Ising triangular-lattice fragment of six spins with a mode that stretches one bond and shortens another

With Pauli matrices X, Y, Z, and no cut-off on the quanta, whose energy is the unit,
H = h + a†a + gV(a + a†), g = 0.6,
h = X₁ + X₂ + X₃ + X₄ + X₅ + X₆ + 0.25(Z₁Z₂ + Z₂Z₃ + Z₂Z₅ + Z₂Z₆ + Z₃Z₄ + Z₃Z₅ + Z₃Z₆ + Z₄Z₅),
V = Z₂Z₆ − Z₃Z₅.
Enclose the lowest energy E.

Bounds are rounded outwards (lower ones down, upper ones up). Gaps come from the printed numbers.

h has the lowest level −6.1108. With |A|² = A†A, dropping |a + gV|² leaves h − 0.36V² ≥ −6.883, where
V² = 2 − 2Z₂Z₃Z₅Z₆.
The bound ignores the commutators
C = [h, V] = −2i(Y₂Z₆ + Z₂Y₆ − Y₃Z₅ − Z₃Y₅),
D = [V, C] = −4(X₂ + X₃ + X₅ + X₆),
C†C = 16 + 8(X₂X₆ + X₃X₅) − 8(Y₂Y₃Z₅Z₆ + Y₂Z₃Y₅Z₆ + Z₂Y₃Z₅Y₆ + Z₂Z₃Y₅Y₆).

Eigenstates have ⟨[H, Va]⟩ = ⟨(C − V)a − gV²⟩ = 0. Adding cg times this and its adjoint turns the square into |a + g(1 − c)V − gcC|², and leaves h − g²[(1 + c²)V² − c(1 − c)D + c²C†C]. Its lowest level, a lower bound on E for any c, is at least −6.643 at c = 0.05, −6.483 at 0.1, −6.405 at 0.15, −6.413 at 0.2 and −6.518 at 0.25 (near the best of eleven values tried, 10 ms in all). For c = 0.15 the operator is
h − 0.3681V² + 0.0459D − 0.0081C†C = −0.8658 + X₁ + X₄ + 0.8164(X₂ + X₃ + X₅ + X₆) + 0.25(Z₁Z₂ + Z₂Z₃ + Z₂Z₅ + Z₂Z₆ + Z₃Z₄ + Z₃Z₅ + Z₃Z₆ + Z₄Z₅) − 0.0648(X₂X₆ + X₃X₅) + 0.0648(Y₂Y₃Z₅Z₆ + Y₂Z₃Y₅Z₆ + Z₂Y₃Z₅Y₆ + Z₂Z₃Y₅Y₆) + 0.7362Z₂Z₃Z₅Z₆.

The adiabatic bound works with the coordinate q = (a + a†)/2 instead. The zero-point energy of an oscillator of frequency κ gives a†a ≥ (1 − κ²)q² − (1 − κ)/2, and what is left can be minimized at each q. The lowest level of h + 1.2qV is concave in q, so it lies above its chords, and its slope is at most 2.4 in size. At q = −1.4, −1.2, …, 1.4 it is at least −7.299, −7.007, −6.747, −6.524, −6.344, −6.213, −6.134, −6.111, −6.145, −6.234, −6.375, −6.563, −6.794, −7.062, −7.36. With κ = 0.55 the worst piece is −5.952 − 0.705q + 0.6975q² − 0.225, at q ≈ 0.505, so E ≥ −6.356. A finer and wider grid gives −6.349 at κ = 0.55, and a coherent state at q = 0.05 gives E ≤ −6.111.

Ritz gives −6.250 with 1 quantum, −6.2767 with 2 and −6.28418 with 4. From below, E ≥ x if every 64×64 pivot Fₙ = h + n − x − (n + 1)g²VFₙ₊₁⁻¹V is positive, where a completed square shows Fₙ ≥ n/2 for large n. With that and Ritz at 19 quanta, E is in [−6.2844378, −6.2844377] (70 ms). Relative to the shift from h's level (≈ 0.174) the gaps are 344% (square), 69% (commutator) and 37% (adiabatic).

uncertified means | h | V² | D | C†C
lowest level at c = 0 | −6.04 | 2.33 | 15.51 | 26.22
at c = 0.15 | −6.07 | 2.26 | 15.53 | 27.23
Ritz state, with ⟨a†a⟩ ≈ 0.087 | −5.93 | 2.15 | 15.00 | 31.49

As g varies, with the lower bounds on the left:
g | square | commutator (c) | adiabatic (κ) | E | coherent state
0.15 | −6.156 | −6.127 (0.15) | −6.127 (0.97) | [−6.120, −6.119] | −6.110
0.3 | −6.291 | −6.177 (0.15) | −6.164 (0.9) | [−6.148, −6.147] | −6.110
0.45 | −6.529 | −6.266 (0.15) | −6.239 (0.75) | [−6.200, −6.199] | −6.110
0.6 | −6.883 | −6.405 (0.15) | −6.349 (0.55) | [−6.285, −6.284] | −6.111
0.9 | −8.026 | −6.945 (0.15) | −7.099 (0.1) | [−6.772, −6.771] | −6.625
1.2 | −9.900 | −8.886 (0.1) | −9.148 (0.05) | [−8.689, −8.688] | −8.658